Moment hierarchy for the spin-1/2 Heisenberg model on a bond-depleted square lattice, J = (0.8, −0.4, 0.3, −1)

Spins 1/2 sit on an infinite square lattice with 3/10 of its bonds removed. Its 2D cell has five sites (A1, A2, B, C1, C2), and B(−1,1) is B shifted by (−1,1) cells. Each cell's seven bonds form four symmetry classes:
class 1, J₁ = 0.8: A1–B, A2–B(−1,1) (making three-site paths)
class 2, J₂ = −0.4: A1–C1, A2–C2 (making dimers)
class 3, J₃ = 0.3: A1–A2(1,0) (making dimers)
class 4, J₄ = −1: A1–C2, A2–C1 (making dimers)
H = Σ J Sᵢ·Sⱼ counts each bond once, with ħ = 1. Bound the ground-state energy per site, e.

Bounds and proved ranges are rounded outwards (lower ends down, upper ends up), and a tiny safety margin can shift even round values. Gaps and percentages come from the printed numbers.

Let c₁, c₂, c₃, c₄ be the means of ⟨S·S⟩ over each class. Then e = 0.32 c₁ − 0.16 c₂ + 0.06 c₃ − 0.4 c₄. Adding angular momenta shows −c₂ ≥ −1/4 on a bond, −c₄ ≥ −1/4 on a bond, c₁ + c₃ ≥ −1 on a two-arm star (A1, B, A2(1,0)) and 2c₁ ≥ −1 on a two-arm star (B, A1, A2(1,−1)). Multiplying by 0.16, 0.4, 0.06 and 0.13 and summing gives e ≥ −0.3300.

Any state bounds e from above. These repeat a unit along the given cell vectors, perhaps with commuting or disjoint gates on top, so that interval arithmetic can evaluate them on the infinite lattice.
optimized unit | repeated by | e ≤
ten unentangled spins | (1,1) (1,−1) | −0.235 + 10⁻⁶
ten spins with 14 commuting gates exp(−iθSᶻSᶻ), one a bond, in local axes | (1,1) (1,−1) | −0.2785
two 10-site clusters | (2,0) (0,2) | −0.2841
two 10-site clusters joined by four 4-site gates | (2,−2) (1,1) | −0.2853

The matrix ⟨P†Q⟩ over any list of operators is positive semidefinite in every state. A ground state averaged over symmetries keeps its energy, so entries can be equated under translations and 2 point operations, and many vanish or coincide by spin symmetries and time reversal. Optimizing over the remaining entries, or moments, is a semidefinite program, whose dual certificate is verified in interval arithmetic. Lists are centred on A1, B and C1, with 1 included, and reach is the sum of an operator's sites' distances from the centre, in bonds. For example, with A1, B, C1 as sites 0 to 2, the matrix's real part, summed over components, includes
P \ Q | S₀ | S₁ | S₂ | iS₀×S₁ | iS₀×S₂
S₀ | 3/4 | c₁ | c₂ | −c₁ | −c₂
S₁ | c₁ | 3/4 | ⟨S₁·S₂⟩ | c₁ | 0
S₂ | c₂ | ⟨S₁·S₂⟩ | 3/4 | 0 | c₂
iS₀×S₁ | −c₁ | c₁ | 0 | 3/8 − (1/2)c₁ | (1/2)⟨S₁·S₂⟩
iS₀×S₂ | −c₂ | 0 | c₂ | (1/2)⟨S₁·S₂⟩ | 3/8 − (1/2)c₂

rung | operators added (how many at each centre) | moments | e ≥ | relative gap to −0.2853 | uncertified c₁, c₂, c₃, c₄ | seconds
1 | Sᵢ to reach 1 (5+3+3) | 12 | −0.7051 | 147% | −0.75, 0.75, −0.75, 0.75 | <0.1
2 | Sᵢ to reach 4 (30+25+26) | 148 | −0.7051 | 147% | −0.75, 0.75, −0.75, 0.75 | <0.1
3 | Sᵢ·Sⱼ on bonds to reach 3 (10+8+8) | 183 | −0.3557 | 25% | −0.57, 0.25, −0.54, 0.25 | <0.1
4 | Sᵢ×Sⱼ on bonds to reach 5 (18+18+16) | 396 | −0.3015 | 5.7% | −0.47, 0.23, −0.32, 0.23 | 0.1
5 | rank-2 SᵢSⱼ on bonds to reach 3 (10+8+8) | 396 | −0.3015 | 5.7% | −0.47, 0.23, −0.32, 0.23 | 0.1
6 | products of spins two steps apart to reach 2 (33+21+18) | 757 | −0.2928 | 2.6% | −0.46, 0.22, −0.33, 0.23 | 0.3
7 | three-spin products to reach 3 (48+28+28) | 1318 | −0.2907 | 1.9% | −0.45, 0.22, −0.31, 0.23 | 1
8 | Sᵢ to reach 6 (58+61+58); Sᵢ·Sⱼ on bonds to reach 5 (18+18+16); Sᵢ×Sⱼ on bonds to reach 9 (52+46+48); rank-2 SᵢSⱼ on bonds to reach 5 (18+18+16); products of spins two steps apart to reach 4 (69+63+60); three-spin products to reach 4 (52+28+32) | 4353 | −0.2897 | 1.5% | −0.45, 0.22, −0.30, 0.23 | 27
Rank 2 is the symmetric traceless part of the tensor product, and pairs two steps apart get all three products. Three-spin products live on connected triples, as Sᵢ(Sⱼ·Sₖ) and Sᵢ·(Sⱼ×Sₖ). The levels of a two-arm star require c₁ + c₃ ≥ −1, but rungs 1, 2 and 3 have −1.50, −1.50 and −1.11. Rung 4 has −0.79.

Starting from rung 7's −0.2907, each group of operators is either dropped or extended by one shell, and the extensions' gains were used to choose rung 8:
operators | e ≥ if dropped | next reach (how many) | moments | e ≥ if extended
Sᵢ | −0.2920 | 5 (44+41+40) | 1738 | −0.2904
Sᵢ·Sⱼ on bonds | −0.2907 | 5 (18+18+16) | 1468 | −0.2907
Sᵢ×Sⱼ on bonds | −0.2923 | 7 (32+28+28) | 1750 | −0.2904
rank-2 SᵢSⱼ on bonds | −0.2907 | 5 (18+18+16) | 1468 | −0.2907
products of spins two steps apart | −0.2915 | 4 (69+63+60) | 2080 | −0.2904
three-spin products | −0.2928 | 4 (52+28+32) | 1408 | −0.2907
Dropping three-spin products costs most, 0.0021 or 39% of that rung's gap. Adding Sᵢ·Sⱼ on bonds gained 0.3494 at first, but none of that is lost by dropping them now.

Rung 8 raises the −0.3300 worked out above to −0.2897, with a separate certificate that isn't printed. So −0.2897 ≤ e ≤ −0.2853, which is 0.0503 to 0.0547 below the unentangled state's −0.235. Quantum Monte Carlo on 980 sites at temperature 1/40 gives an uncertified −0.2863 ± 0.0001, 77% of the way from the lower bound to the upper. Minimizing and maximizing a mean under rung 7 and e ≤ −0.2853 bounds it too.
symmetry-averaged mean | rung 8, uncertified | best trial state | proved range
c₁ | −0.453 | −0.455 | −0.486 to −0.403
c₂ | 0.217 | 0.210 | 0.167 to 0.243
c₃ | −0.298 | −0.243 | not run
c₄ | 0.230 | 0.229 | 0.202 to 0.247
S·S on A1–A2 (2 steps) | 0.184 | not run | 0.087 to 0.234
S·S on A1–B(0,1) (2 steps) | 0.183 | not run | 0.090 to 0.235
S·S on A1–A1(1,0) (3 steps) | −0.202 | not run | −0.325 to 0.003
S·S on A1–A1(0,1) (3 steps) | −0.217 | not run | not run
S·S on A1–C1(0,−1) (4 steps) | −0.246 | not run | not run

At other values of J₂, rung 7 and a state with commuting gates, its repeating unit and angles chosen afresh for each row, give these bounds, beside the rung's uncertified means:
J₂ | e ≥ | e ≤ | relative gap | c₁ | c₂ | c₃ | c₄ | S·S on A1–A2
−1 | −0.3451 | −0.3321 | 3.9% | −0.44 | 0.23 | −0.31 | 0.23 | 0.20
−0.8 | −0.3266 | −0.3140 | 4.0% | −0.44 | 0.23 | −0.31 | 0.23 | 0.20
−0.6 | −0.3084 | −0.2962 | 4.1% | −0.45 | 0.23 | −0.31 | 0.23 | 0.19
−0.2 | −0.2737 | −0.2612 | 4.8% | −0.46 | 0.21 | −0.31 | 0.23 | 0.17
0 | −0.2590 | −0.2443 | 6.0% | −0.46 | 0.00 | −0.33 | 0.23 | 0.00
0.4 | −0.3131 | −0.2872 | 9.0% | −0.45 | −0.42 | −0.21 | 0.23 | −0.24